Exactly solvable pieces for the spin-1 Heisenberg model on the trellis lattice, J = (−1/4, 1, 2/3)

Spins 1 sit on the infinite trellis lattice (3³.4²). Its 2D cell has two sites (A1, A2), and A1(1,0) is A1 shifted by (1,0) cells. Each cell's five bonds form three symmetry classes:
class 1, J₁ = −1/4: A1–A1(1,0), A2–A2(1,0) (making chains)
class 2, J₂ = 1: A1–A2, A1–A2(1,0) (making chains)
class 3, J₃ = 2/3: A1–A2(0,1) (making dimers)
H = Σ J Sᵢ·Sⱼ counts each bond once, with ħ = 1. Bound the ground-state energy per site, e.

Decimal bounds are rounded outwards (lower ones down, upper ones up). Gaps and percentages come from the printed numbers.

Let cₖ be the mean of ⟨S·S⟩ over class k. The classes have 1, 1 and 1/2 bonds per site, so e = −(1/4)c₁ + c₂ + (1/3)c₃. An operator inequality on a small piece, averaged over its symmetry copies, constrains c₁, c₂ and c₃ in any state. Minimizing e under such constraints gives a lower bound. A piece's sites are numbered as listed, and a sum of spins shares its letter with its quantum number.

Single bonds allow −2 ≤ c₁, c₂, c₃ ≤ 1, so e ≥ −35/12, with the optimum c = (1, −2, −2).

Stars.
(a) On the two-arm star {A1, A2, A2(1,0)}, K = S₂+S₃ and T = S₁+K give S₁·K = (1/2)T(T+1) − (1/2)K(K+1) − 1, with minimum −3 at (K, T) = (2, 1) (next −2 at (1, 0), then −1 at (1, 1) and (2, 2)). Its two bonds of class 2 give 2c₂ ≥ −3, which the last optimum's −4 violates.
(b) On the three-arm star {A1, A2, A2(1,0), A2(0,1)}, K = S₂+S₃+S₄ and T = S₁+K give S₁·K = (1/2)T(T+1) − (1/2)K(K+1) − 1, with minimum −4 at (K, T) = (3, 2) (next −3 at (2, 1), then −2 at (1, 0)). Its bonds 1–2, 1–3 (class 2) and 1–4 (class 3) give 2c₂ + c₃ ≥ −4, which the last optimum's −6 violates.
By c₁ ≤ 1, (a) and (b), e = (1/4)(−c₁) + (1/6)(2c₂) + (1/3)(2c₂ + c₃) ≥ −1/4 − 1/2 − 4/3 = −25/12, now at c = (1, −3/2, −1).

Simplices gain nothing, as c = (1, −3/2, −1) still satisfies the one inequality kept for these pieces: c₁ + 2c₂ ≥ −3, from equal weights on the triangle {A1, A2, A2(1,0)}.

Complete multipartite pieces gain nothing, as c = (1, −3/2, −1) still satisfies both inequalities kept for these pieces: 2c₁ + 2c₂ ≥ −6, from equal weights on the square {A1, A2, A1(−1,0), A2(1,0)} (opposite corners first); and 2c₁ + 2c₃ ≥ −6, from equal weights on the square {A1, A2(1,1), A1(1,0), A2(0,1)} (opposite corners first).

Pieces with weighted inner bonds.
(c) On the triangle {A1, A2, A2(1,0)}, K = S₂+S₃ and T = S₁+K give 2S₁·K + S₂·S₃ = T(T+1) − (1/2)K(K+1) − 4, with minimum −5 at (K, T) = (1, 0) and (2, 1) (next −3 at (1, 1), then −2 at (0, 1)). Its bonds 2–3 (class 1) and 1–2, 1–3 (class 2), counted with their weights, give c₁ + 4c₂ ≥ −5, which the last optimum's −5 just meets.
They gain nothing, as c = (1, −3/2, −1) still satisfies all 54 inequalities kept for these pieces. The others aren't listed here.

Trial states give upper bounds.
Put A2 down and A1 up in every cell. Then 0 of 2, 2 of 2 and 1 of 1 bonds are antiparallel, so c = (1, −1, −1) and e ≤ −19/12 < −1.5833.
On each antiparallel bond, with i up and j down, now apply exp(−2iθ SˣᵢSʸⱼ), and write s = sin θ, u = cos θ. These gates commute, and a partner of spin S shortens a site's mean spin by u^(2S). Summing 2S over a site's partners gives m = 6. With g = uᵐ⁻¹, a gated bond's ⟨S·S⟩ is multiplied by gᵢgⱼ + s(gᵢ + gⱼ), and any other's by u^(2S) for each partner that its ends don't share:
  c₁ = u⁸
  c₂ = −u¹⁰ − 2su⁵
  c₃ = −u¹⁰ − 2su⁵
At s = 0.16, c ≈ (0.9015, −1.1783, −1.1783) and e ≤ −1.7964.

Each row keeps the pieces above it, except in the last column. Gaps run from the exact fractions above to the −1.7964 of the gated state, relative to its magnitude.
pieces added | inequalities kept for these pieces (the strongest for each left side) | e ≥ | gap | e ≥ from these and single bonds
single bonds | 6 | −2.9167 | 62% | −2.9167
stars | 13 | −2.0834 | 16% | −2.0834
simplices | 1 | −2.0834 | 16% | −2.9167
complete multipartite pieces | 2 | −2.0834 | 16% | −2.9167
pieces with weighted inner bonds | 54 | −2.0834 | 16% | −2.0834
The last column also rests on:
  c₁ + 4c₂ + 2c₃ ≥ −7, from weights 2 (1–2, 1–3, 1–4) and 1 (3–4) on the tailed triangle {A1, A2(0,1), A2, A2(1,0)}
  for pieces with weighted inner bonds, e = (1/2)(−c₁) + (1/12)(c₁ + 4c₂) + (1/6)(c₁ + 4c₂ + 2c₃) ≥ −1/2 − 5/12 − 7/6 = −25/12
Of the inequalities kept in all rows together, 63 aren't printed above, as no bound in the table needs them.

So −2.0834 ≤ e ≤ −1.7964. The gated state leaves slack 0.0985 in c₁ ≤ 1, 0.6434 in (a) and 0.4651 in (b). Multiplied by 1/4, 1/6 and 1/3, that is 9%, 37% and 54% of the gap of 0.2870. With e ≤ −1.7964, single bonds and the lettered inequalities force c₁ ≥ 0.139; −1.500 ≤ c₂ ≤ −0.879; c₃ ≤ −0.139.